The magnetization curve of the spin-1 Heisenberg bond-alternating diamond chain

Each cell n ∈ ℤ has spins aₙ, bₙ and cₙ of length 1 (ħ = 1), and

H = H₀ − h Sᶻ_total, with H₀ = Σₙ [aₙ·bₙ + aₙ·cₙ − bₙ·aₙ₊₁ − cₙ·aₙ₊₁ + 1.5 bₙ·cₙ].

Bound M, the ground state's Sᶻ per cell, for h ≥ 0.

Bounds on energies, M and h are rounded outwards (lower ones down, upper ones up).

Let e(h) be the ground-state energy per cell. At h = 3, the translates of

K = a₁·b₁ + a₁·c₁ − b₁·a₂ − c₁·a₂ + 1.5 b₁·c₁ − 3 aᶻ₁ − 3 bᶻ₁ − 3 cᶻ₁

add up to H. The lowest sectors of K begin at −6.430 for total Sᶻ = 1 (16 states), −7.032 for 2 (10), −7.5 for 3 (4) and −7.5 for 4 (1). So e(3) ≥ −7.5.

Below, L ≤ e comes in the same way from clusters of up to seven spins, with optimized weights. A matrix-product state with ⟨H₀⟩ ≤ ε and magnetization m (both rounded safely) gives e ≤ U = ε − hm, rounded up. Reversing all spins shows that M ≥ 0 for h > 0. A ground state at h is a trial state at h′, so (h′ − h)M ≤ U(h) − L(h′), and the best h′ on each side gives the last column. A cluster certificate proves M = 3 for h > 3.001.

h | ε | m | U | L | proved M
0 | −3.9831 | 0 | −3.9831 | −4.048 | within ±0.24
0.25 | −3.9747 | 0.0357 | −3.9836 | −4.06 | 0 to 0.41
0.5 | −3.8955 | 0.2497 | −4.0203 | −4.1 | 0 to 0.60
0.75 | −3.7569 | 0.4708 | −4.11 | −4.185 | 0.10 to 0.82
1 | −3.5481 | 0.7091 | −4.2572 | −4.319 | 0.31 to 1.04
1.25 | −3.2701 | 0.9562 | −4.4653 | −4.517 | 0.58 to 1.28
1.5 | −2.9276 | 1.204 | −4.7336 | −4.784 | 0.86 to 1.47
1.75 | −2.4187 | 1.5164 | −5.0724 | −5.101 | 1.15 to 1.72
2 | −1.49999 | 2 | −5.49999 | −5.50001 | 1.59 to 2.01
2.25 | −1.49999 | 2 | −5.99999 | −6.00001 | 1.99992 to 2.00002
2.5 | −1.49999 | 2 | −6.49999 | −6.50001 | 1.99996 to 2.00002
2.75 | −1.49999 | 2 | −6.99999 | −7.00001 | 1.99997 to 2.00004
3 | −1.49999 | 2 | −7.49999 | −7.5 | 1.99 to 3
3.25 | 1.5 | 3 | −8.25 | −8.25 | 3

The trial energy −1.49999 − 2h exceeds L(2) by at most 0.00002 and L(3) by at most 0.00001, so 2 − 0.00002/(h − 2) ≤ M ≤ 2 + 0.00001/(3 − h) in between. For 2.25 ≤ h ≤ 2.75, this keeps M within 1.99992 to 2.00004, where 2 is 2/3 of saturation. The trial state at h = 2 has, averaged over n, ⟨aᶻₙ⟩ = 1.000, ⟨bᶻₙ⟩ = 0.500, ⟨cᶻₙ⟩ = 0.500, ⟨aₙ·bₙ⟩ = 0.500, ⟨aₙ·cₙ⟩ = 0.500, ⟨bₙ·aₙ₊₁⟩ = 0.500, ⟨cₙ·aₙ₊₁⟩ = 0.500 and ⟨bₙ·cₙ⟩ = −1.000.

At h = 2.5, the rows 2 and 3 give (−5.50001 + 6.49999)/0.5 ≤ M ≤ (−6.49999 + 7.5)/0.5.

The rounded table can't prove an exactly flat plateau, but it limits how wide one can be. A state of magnetization M has ⟨H₀⟩ ≥ L + hM for every row of the first table. To be a ground state it must lie at or below every trial energy, which is possible only between the fields listed here for chosen values of M.

M | ⟨H₀⟩ ≥ | lowest h | highest h
0 | −4.048 | 0 | (−3.8955 + 4.048)/0.2497 ≤ 0.62
1 | −3.267 | (−3.267 + 3.5481)/(1 − 0.7091) ≥ 0.96 | (−2.4187 + 3.267)/(1.5164 − 1) ≤ 1.65
2 | −1.5 | (−1.5 + 2.4187)/(2 − 1.5164) ≥ 1.89 | (1.5 + 1.5)/(3 − 2) ≤ 3.00